Heisenberg trigonal bipyramid of five spins with a mode that stretches two bonds

With Pauli matrices X, Y, Z, and no cut-off on the quanta, whose energy is the unit,
H = h + a†a + gV(a + a†), g = 0.3,
h = X₁ + X₂ + X₃ + X₄ + X₅ + X₁X₂ + Y₁Y₂ + Z₁Z₂ + X₁X₃ + Y₁Y₃ + Z₁Z₃ + X₁X₄ + Y₁Y₄ + Z₁Z₄ + X₁X₅ + Y₁Y₅ + Z₁Z₅ + X₂X₃ + Y₂Y₃ + Z₂Z₃ + X₂X₄ + Y₂Y₄ + Z₂Z₄ + X₂X₅ + Y₂Y₅ + Z₂Z₅ + X₃X₄ + Y₃Y₄ + Z₃Z₄ + X₃X₅ + Y₃Y₅ + Z₃Z₅,
V = X₁X₄ + Y₁Y₄ + Z₁Z₄ + X₂X₃ + Y₂Y₃ + Z₂Z₃.
Enclose the lowest energy E.

Bounds, which may include a small safety margin, are rounded outwards (lower ones down, upper ones up). Gaps come from the printed numbers.

h has the lowest level −8.000. With |A|² = A†A, dropping |a + gV|² leaves h − 0.09V² ≥ −10.793, where
V² = 6 − 2(X₁X₄ + Y₁Y₄ + Z₁Z₄ + X₂X₃ + Y₂Y₃ + Z₂Z₃) + 2(X₁X₂X₃X₄ + X₁Y₂Y₃X₄ + X₁Z₂Z₃X₄ + Y₁X₂X₃Y₄ + Y₁Y₂Y₃Y₄ + Y₁Z₂Z₃Y₄ + Z₁X₂X₃Z₄ + Z₁Y₂Y₃Z₄ + Z₁Z₂Z₃Z₄).
The bound ignores the commutators
C = [h, V] = −2i(X₁Y₄Z₅ − X₁Z₄Y₅ − Y₁X₄Z₅ + Y₁Z₄X₅ + Z₁X₄Y₅ − Z₁Y₄X₅),
D = [V, C] = −8(X₁X₅ + Y₁Y₅ + Z₁Z₅ − X₄X₅ − Y₄Y₅ − Z₄Z₅),
C†C = 24 − 8(X₁X₄ + Y₁Y₄ + Z₁Z₄ + X₁X₅ + Y₁Y₅ + Z₁Z₅ + X₄X₅ + Y₄Y₅ + Z₄Z₅).

Eigenstates have ⟨[H, Va]⟩ = ⟨(C − V)a − gV²⟩ = 0. Adding cg times this and its adjoint turns the square into |a + g(1 − c)V − gcC|², and leaves h − g²[(1 + c²)V² − c(1 − c)D + c²C†C]. Its lowest level, a lower bound on E for any c, is at least −10.758 at c = 0.03, −10.744 at 0.05, −10.742 at 0.1, −10.786 at 0.15 and −10.876 at 0.2 (near the best of eleven values tried, 20 ms in all). For c = 0.1 the operator is
h − 0.0909V² + 0.0081D − 0.0009C†C = −0.567 + X₁ + X₂ + X₃ + X₄ + X₅ + X₁X₂ + Y₁Y₂ + Z₁Z₂ + X₁X₃ + Y₁Y₃ + Z₁Z₃ + X₂X₄ + Y₂Y₄ + Z₂Z₄ + X₂X₅ + Y₂Y₅ + Z₂Z₅ + X₃X₄ + Y₃Y₄ + Z₃Z₄ + X₃X₅ + Y₃Y₅ + Z₃Z₅ + 1.189(X₁X₄ + Y₁Y₄ + Z₁Z₄) + 0.9424(X₁X₅ + Y₁Y₅ + Z₁Z₅) + 1.1818(X₂X₃ + Y₂Y₃ + Z₂Z₃) + 0.072(X₄X₅ + Y₄Y₅ + Z₄Z₅) − 0.1818(X₁X₂X₃X₄ + X₁Y₂Y₃X₄ + X₁Z₂Z₃X₄ + Y₁X₂X₃Y₄ + Y₁Y₂Y₃Y₄ + Y₁Z₂Z₃Y₄ + Z₁X₂X₃Z₄ + Z₁Y₂Y₃Z₄ + Z₁Z₂Z₃Z₄).

The adiabatic bound works with the coordinate q = (a + a†)/2 instead. The zero-point energy of an oscillator of frequency κ gives a†a ≥ (1 − κ²)q² − (1 − κ)/2, and what is left can be minimized at each q. The lowest level of h + 0.6qV is concave in q, so it lies above its chords, and its slope is at most 3.6 in size. At q = −2.4, −2, …, 2.4 it is at least −10.881, −10.401, −9.921, −9.441, −8.961, −8.481, −8.001, −9.239, −10.536, −11.873, −13.236, −14.616, −16.01. With κ = 0.1 the worst piece is −7.716 − 3.45q + 0.99q² − 0.45, at q ≈ 1.742, so E ≥ −11.172. A finer and wider grid gives −11.170 at κ = 0.1, and a coherent state at q = 1.7 gives E ≤ −10.688.

Ritz gives −9.136 with 1 quantum, −9.766 with 2, −10.390 with 4, −10.685 with 8 and −10.7008251 with 16. From below, E ≥ x if every 32×32 pivot Fₙ = h + n − x − (n + 1)g²VFₙ₊₁⁻¹V is positive, where a completed square shows Fₙ ≥ n/2 for large n. With that and Ritz at 31 quanta, E is in [−10.7008256, −10.7008255] (90 ms). Relative to the shift from h's level (≈ 2.70) the gaps are 3.4% (square), 1.5% (commutator) and 17% (adiabatic).

uncertified means | h | V² | D | C†C
lowest level at c = 0 | −7.82 | 33.05 | 16.04 | 48.00
at c = 0.1 | −7.76 | 33.63 | 14.50 | 48.00
Ritz state, with ⟨a†a⟩ ≈ 3.0 | −7.73 | 33.79 | 13.88 | 48.00

As g varies, with the lower bounds on the left:
g | square | commutator (c) | adiabatic (κ) | E | coherent state
0.075 | −8.159 | −8.152 (0.1) | −8.426 (0.6) | [−8.147, −8.146] | −8.142
0.15 | −8.653 | −8.626 (0.1) | −9.012 (0.3) | [−8.608, −8.607] | −8.598
0.225 | −9.518 | −9.473 (0.1) | −9.890 (0.15) | [−9.443, −9.442] | −9.428
0.3 | −10.793 | −10.742 (0.1) | −11.170 (0.1) | [−10.701, −10.700] | −10.688
0.45 | −14.631 | −14.579 (0.05) | −15.035 (0.05) | [−14.548, −14.547] | −14.540
0.6 | −20.179 | −20.140 (0.03) | −20.615 (0) | [−20.118, −20.117] | −20.108